Free energy of a sixteen-vertex model on the square lattice

Each edge of the infinite square lattice is empty (0) or carries a bond (1). A vertex has Boltzmann weight 1 with one bond or three bonds; 2 with four bonds; and is otherwise forbidden. Bound κ = lim Z^(1/N), where Z sums these weights on a rectangle of N vertices, with the outgoing edges free. The free energy per vertex is −kT ln κ.

Bounds are rounded outwards (lower ones down, upper ones up). Gaps and percentages come from the printed numbers.

Let λₙ and μₙ be the growth factors of Z per row on an open strip and on a cylinder, with rows of n vertices. Building Z column by column instead uses a matrix S that is symmetric, because the weights are mirror symmetric. Rayleigh's principle for S, with half of a strip as trial vector, gives κ^(n−m) ≥ λₙ/λₘ for even m < n, and tr Sⁿ gives κⁿ ≤ μₙ for even n (Calkin–Wilf).

Each growth factor is the top eigenvalue of a transfer matrix T, in which a row stands for the n edges that lead to the next. Rows equivalent under spatial symmetry form one class. Entry (i, j) sums the weights of all rows of class j that can follow one of class i. Rows that are forbidden, or that nothing can follow, are left out.

With no vertices a row is one free edge, so λ₀ = 2.
Strip of 1, on 0, 1: T = [2 2; 2 4], so λ₁ = 3 + √5 ≈ 5.2361.
Strip of 2, on 00, 01, 11: T = [2 4 2; 2 6 4; 2 8 10] has the characteristic factor x³ − 18x² + 48x − 16, so λ₂ ≈ 14.838.
Cylinder of 2, joined both ways round, on 00, 01, 11: T = [2 0 2; 0 4 2; 2 4 6] has the characteristic factor x³ − 12x² + 32x − 16, so μ₂ ≈ 8.4286.
Strip of 3, on 000, 001, 010, 011, 101, 111: T = [2 4 2 4 2 2; 2 6 2 6 4 4; 2 4 4 8 2 4; 2 6 4 14 4 10; 2 8 2 8 6 10; 2 8 4 20 10 24] maps (9, 15, 15, 29, 26, 55) to (386, 636, 642, 1228, 1106, 2358), so 1228/29 ≤ λ₃ ≤ 386/9. Numerically, λ₃ ≈ 42.656.
Cylinder of 3, on 000, 001, 011, 111: T = [0 6 0 2; 2 2 6 2; 0 6 8 6; 2 6 18 14] maps (8, 13, 26, 56) to (190, 310, 622, 1346), so 190/8 ≤ μ₃ ≤ 1346/56. Numerically, μ₃ ≈ 23.976.
Strip of 4, on 0000, 0001, 0010, 0011, 0101, 0110, 0111, 1001, 1011, 1111: T = [2 4 4 4 4 2 4 2 4 2; 2 6 4 6 6 2 6 4 8 4; 2 4 6 6 6 4 8 2 6 4; 2 6 6 12 8 4 14 4 14 10; 2 6 6 8 8 4 14 4 10 10; 2 4 8 8 8 10 20 2 8 10; 2 6 8 14 14 10 34 4 20 24; 2 8 4 8 8 2 8 10 12 10; 2 8 6 14 10 4 20 6 26 24; 2 8 8 20 20 10 48 10 48 58] maps (5, 8, 8, 16, 14, 16, 31, 14, 27, 59) to (604, 996, 1008, 1932, 1760, 1960, 3768, 1680, 3372, 7244), so 1680/14 ≤ λ₄ ≤ 1008/8. Numerically, λ₄ ≈ 122.89.
Cylinder of 4, on 0000, 0001, 0011, 0101, 0111, 1111: T = [2 0 8 4 0 2; 0 8 4 2 8 2; 2 4 12 4 12 6; 2 4 8 4 12 6; 0 8 12 6 28 14; 2 8 24 12 56 34] maps (11, 18, 36, 34, 73, 158) to (762, 1256, 2486, 2342, 5036, 10898), so 2342/34 ≤ μ₄ ≤ 1256/18. Numerically, μ₄ ≈ 69.003.

Each eigenvalue lies between a Rayleigh quotient and the largest ratio (Tv)ᵢ/vᵢ of a positive vector (Collatz–Wielandt), and what follows uses those enclosures unrounded, or the exact values. The table takes the best m, and gives the least gap so far in ln κ over the estimated entropy, Δ ≈ 0.738 per vertex.
n | m | κ ≥ | κ ≤ | gap/Δ | time
1 | 0 | 2.6180 | – | – | <0.01 s
2 | 0 | 2.7237 | 2.9033 | 8.7% | <0.01 s
3 | 2 | 2.8748 | – | 1.3% | <0.01 s
4 | 2 | 2.8779 | 2.8822 | 0.20% | <0.01 s
5 | 4 | 2.88186 | – | 0.016% | <0.01 s
6 | 4 | 2.881927 | 2.882014 | 0.0041% | <0.01 s
7 | 6 | 2.8820088 | – | 0.00024% | <0.01 s
8 | 6 | 2.8820101 | 2.8820119 | 8.5×10⁻⁵% | <0.01 s
9 | 8 | 2.882011778 | – | 5.7×10⁻⁶% | <0.01 s
10 | 8 | 2.8820118042 | 2.8820118394 | 1.7×10⁻⁶% | <0.01 s
11 | 10 | 2.8820118378 | – | 7.5×10⁻⁸% | <0.01 s

In ln κ, the row n = 4 lies 0.19% of Δ below the best lower bound and 0.0088% above the best upper one, whereas the naive λ₄^(1/4) = 3.330 lies 20% above the upper.

Altogether 2.8820118378 ≤ κ ≤ 2.8820118394, so 1.05848860506 ≤ ln κ ≤ 1.05848860562. Averaging each vertex weight independently, like Pauling, gives κ ≈ 4 × 10/16 = 2.5000, whose logarithm lies 19% of Δ below the lower bound.